Weighted cluster bounds for the Kondo lattice model on the face-centred cubic lattice at n = 1

Spin-½ electrons move on an infinite three-dimensional lattice. Each site i also has a localized spin ½, labelled i′. The bond vectors, in the lattice basis, are (1,0,0), (0,1,0), (0,0,1), (1,0,−1), (1,−1,0), (0,1,−1). Each site has twelve bonds.

  H = −Σ_bonds t T_ij + Σ_sites J_K S_i·S_i′,

with T_ij = Σ_σ (c†_iσ c_jσ + h.c.), n_i = n_i↑ + n_i↓ and S_i the spin at i. Here t = 1 and J_K = −4. There is n = 1 electron per site, and e is the ground-state energy per site. How well do clusters of 2 to 6 sites, and stars, bound e from below?

Bounds are rounded outwards (lower ones down, upper ones up), and levels are rounded down unless marked “about”. Unless stated otherwise, gaps and percentages come from the printed numbers.

Single bonds. Sharing each site's terms equally among its bonds writes H as a sum of two-site operators h.
  6 per cell: h = −T_12 − (1/3)(S_1·S_1′ + S_2·S_2′). With N = 0 to 4 electrons the lowest levels are 0, −13/12, −2.0179, −13/12 and 0.
A bond holds N = 2 on average, and that level lies on the levels' lower convex hull, so e ≥ 6 × [−2.0179] = −12.1074.

Stars. Give each site its own terms and half of each of its bonds. Its neighbours then enter through a single orbital 2, with hopping ½√(Σt²).
  Σt² = 12 × 1², so h = −√3 T_12 − 4 S_1·S_1′, with lowest levels 0, −0.5 − 0.5√13 ≥ −2.3028, −3.7355, −0.5 − 0.5√13 ≥ −2.3028 and 0 for N = 0 to 4.
So e ≥ −3.7355.

Upper bounds come from trial states. Uncorrelated sites, filled at random so as to minimize just the on-site terms, have energy −1. A Fermi sea among frozen local spins (hardly any net spin) gives e ≤ −2.7910. Separate rods holding 5/12 of the bonds, in matrix-product states of bond dimension 50, give e ≤ −1.9504. A gap is the distance from a lower bound to −2.7910, relative to the energy −1 + 2.7910 = 1.7910 gained over the uncorrelated sites.

Anderson's clusters. Averaging a ground state over the lattice's symmetries keeps its energy and gives equivalent terms equal means. So if a cluster operator h has the same total coefficient, for each type of term, as one cell of H − μ Σ n_i, then e − μ = ⟨h⟩, which is at least the lowest level λ of h over all sectors of particle number and Sᶻ. Each bound has its own best μ, and a cluster's means refer to a mixture of the lowest states of h with the right density. The table gives the lower bound on e when each total is shared equally, and when the shares are optimized. Sites are named by position, so 100 is the site at (1,0,0).
row | sites | shape | bonds | largest sector | equal weights | optimized | gap | seconds
(a) | 000 001 010 | triangle | 3 | 56 | −6.3998 | −6.3998 | 201% | <0.1
(b) | 000 001 010 100 | complete graph | 6 | 346 | −4.5513 | −4.5513 | 98% | 0.1
(c) | 010 011 100 101 110 | four triangles | 8 | 2252 | −5.1607 | −4.8358 | 114% | 1
(d) | 001 002 010 011 101 | five triangles | 8 | 2252 | −5.0966 | −4.5263 | 97% | 2
(e) | 001 010 011 100 101 110 | eight triangles | 12 | 15184 | −4.4269 | −4.4269 | 91% | 9
(f) | 011 012 021 101 110 111 | eight triangles | 11 | 15184 | −4.5986 | −4.4123 | 91% | 25
With equal weights (c), (d) and (f) each lose to some smaller cluster. At equal size, optimized (f) beats (e) despite having fewer bonds. No row reaches the star bound.

Number the sites as listed, from 1. Row (c) has bonds 12 13 15 24 25 34 35 45. Its optimized weights, at μ = 1.1, round to
  h = −3.12(T_12 + T_13 + T_24 + T_34)/4 − 2.88(T_15 + T_25 + T_35 + T_45)/4 − 1.82(S_1·S_1′ + S_2·S_2′ + S_3·S_3′ + S_4·S_4′)/4 − 2.18 S_5·S_5′ − 0.3(n_1 + n_2 + n_3 + n_4)/4 − 0.8 n_5.
With 0, 1, 2, … electrons the lowest levels are about 0.00, −3.00, −5.56, −5.75, −5.932, −5.936, −5.936, −5.87, −5.21, −3.80, −2.20. The proved minimum gives e ≥ −5.9365 + 1.1 = −4.8365. A separate certificate, not shown, has less rounded coefficients, and its own minimum over all particle numbers gives −4.8358.

Row (d) has bonds 12 13 14 15 24 25 34 45. In its certificate, at μ = 3.09, h is the sum over rows of the coefficient times the average of the operators.
operators | equal share | mean at equal shares (uncertified) | optimized coefficient, rounded
T_ij, total −6:
  T_12, T_15, T_24, T_45 | 1/2 | 0.63 | −3.95
  T_13, T_34 | 1/4 | 1.06 | −0.11
  T_14 | 1/8 | 0.13 | −1
  T_25 | 1/8 | 1.47 | −0.94
S_i·S_i′, total −4:
  S_1·S_1′, S_4·S_4′ | 2/5 | 0.14 | −2.15
  S_2·S_2′, S_5·S_5′ | 2/5 | 0.08 | −1.73
  S_3·S_3′ | 1/5 | 0.07 | −0.12
n_i, total −3.09:
  n_1, n_4 | 2/5 | 1.06 | −1.57
  n_2, n_5 | 2/5 | 0.78 | −1.53
  n_3 | 1/5 | 1.32 | 0.01
The levels are about 0.00, −3.96, −7.52, −7.579, −7.616, −7.616, −7.616, −7.53, −7.14, −6.66, −6.18. The proved minimum gives e ≥ −7.6165 + 3.09 = −4.5265. A separate certificate with less rounded coefficients gives −4.5263. Equal weights let ⟨T_25⟩ exceed ⟨T_14⟩ by 1.34, and the optimum brings both to about 0.66.

Reweighting (d) gains 0.5703, or 25% of its gap at equal weights. By the unrounded bounds of separate runs, reweighting only T_ij gives 30% of that gain, only n_i gives 18% and only S_i·S_i′ gives 5%. Reweighting all but T_ij gives 21%, all but n_i gives 34% and all but S_i·S_i′ gives 96%.

The gap 1.7353 of (d) splits among the terms of H by the difference of their uncertified means:
term | coefficient per site | mean in the bound | in the best trial state | part of the gap
T_ij | −6 | 0.6624 | 0.4085 | 1.523
S_i·S_i′ | −4 | 0.1380 | 0.0850 | 0.212

Result: −3.7355 ≤ e ≤ −2.7910, a gap of 53%. The lower bound comes from the stars, as worked above.